Building the Kantorovich potential of three electrons on 8 sites of a triangular lattice

A finite lattice model has three electrons, at most one per site. Along two unit vectors at 60°, the sites are A (0,0), B (1,0), C (2,0), D (0,1), E (1,1), F (2,1), G (0,2), H (2,2):

  A B C
   D E F
    G   H

The screened pair energy 200 exp(−r/5)/r is rounded to w = 164, 82, 67, 45, 29 at squared distances r² = 1, 3, 4, 7, 12. The mean occupations are ρ = A 0.4, B 0.8, C 0.4, D 0.4, E 0.4, F 0.2, G 0.2, H 0.2. A plan is a mixture of configurations (lists of occupied sites) with these means, and V is the least mean repulsion of any plan. No quantum state with these occupations has less.

The pair energies are
    B   C   D   E   F   G   H
A 164  67 164  82  45  67  29
B     164 164 164  82  82  45
C          82 164 164  67  67
D             164  67 164  45
E                 164 164  82
F                      82 164
G                          67

Given any potential u on the sites, call a configuration's repulsion minus its sum of u its net energy. If c is the lowest of the 56 net energies, averaging gives V ≥ c + Σ u_i ρ_i. Start from the Fermi–Amaldi potential, 2/3 of Σ_{j≠i} w_ij ρ_j, rounded: u = A 190, B 203, C 211, D 234, E 251, F 194, G 187, H 114. The lowest is ACG, with c = 201 − 190 − 211 − 187 = −387, so V ≥ −387 + 615.8 = 228.8.

If every lowest configuration has at most k electrons in a set S, but ρ(S) > k, raising u on S by δ gains δ(ρ(S) − k), until a fuller configuration ties. Each step scans many sets for an S with a large gain. It lists the configurations that are lowest, then one that ties with them soonest and its present net energy.
1. S = B has ρ = 0.8 but gets none from ACG. BFG has 1 there, at 246 − 203 − 194 − 187 = −338, so δ = 49. Now u = (190, 252, 211, 234, 251, 194, 187, 114), c = −387, V ≥ 268.
2. S = BCE has ρ = 1.6 but gets 1 from ACG, BFG. ACE has 2 there, at 313 − 190 − 211 − 251 = −339, so δ = 48. Now u = (190, 300, 259, 234, 299, 194, 187, 114), c = −435, V ≥ 296.8.
3. S = ABD has ρ = 1.6 but gets 1 from ACE, ACG, BFG. BDF has 2 there, at 313 − 300 − 234 − 194 = −415, so δ = 20. Now u = (210, 320, 259, 254, 299, 194, 187, 114), c = −455, V ≥ 308.8.
4. S = ABDEG has ρ = 2.2 but gets 2 from ACE, ACG, BDF, BFG. ABE has 3 there, at 410 − 210 − 320 − 299 = −419, so δ = 36. Now u = (246, 356, 259, 290, 335, 194, 223, 114), c = −527, V ≥ 316.
5. S = ABCDH has ρ = 2.2 but gets at most 2 from ABE, ACE, ACG, BDF, BFG. BDH has 3 there, at 254 − 356 − 290 − 114 = −506, so δ = 21. Now u = (267, 377, 280, 311, 335, 194, 223, 135), c = −569, V ≥ 320.2.
6. S = BC has ρ = 1.2 but gets 1 from ABE, ACE, ACG, BDF, BDH. BCG has 2 there, at 313 − 377 − 280 − 223 = −567, so δ = 2. Now u = (267, 379, 282, 311, 335, 194, 223, 135), c = −571, V ≥ 320.6.

The lowest configurations can now be mixed into ρ, and such a plan attains the bound:
probability | configuration | repulsion | sum of u
0.2 | ABE | 164 + 82 + 164 = 410 | 981
0.2 | ACE | 67 + 82 + 164 = 313 | 884
0.2 | BCG | 164 + 82 + 67 = 313 | 884
0.2 | BDF | 164 + 82 + 67 = 313 | 884
0.2 | BDH | 164 + 45 + 45 = 254 | 825
Hence V = 0.2·410 + 0.2·313 + 0.2·313 + 0.2·313 + 0.2·254 = 320.6, which is 140.96 below the mean field, Σ_{i<j} w_ij ρ_i ρ_j = 461.56. Relative to that 140.96, the gap was 65% initially, 37% after step 1, 8.4% after step 3 and 0.28% after step 5.

An error in the potential leaves the bound valid, at this price:
change | a lowest configuration | change in c | change in Σ u_i ρ_i | loss
u_B + 5 | ABE | −5 | 4 | 1
u_B − 5 | ACE | 0 | −4 | 4
u_C + 5 | ACE | −5 | 2 | 3
u_C − 5 | ABE | 0 | −2 | 2
u_E + 5 | ABE | −5 | 2 | 3
u_E − 5 | ACG | 0 | −2 | 2
u_G + 5 | ACG | −5 | 1 | 4
u_G − 5 | ABE | 0 | −1 | 1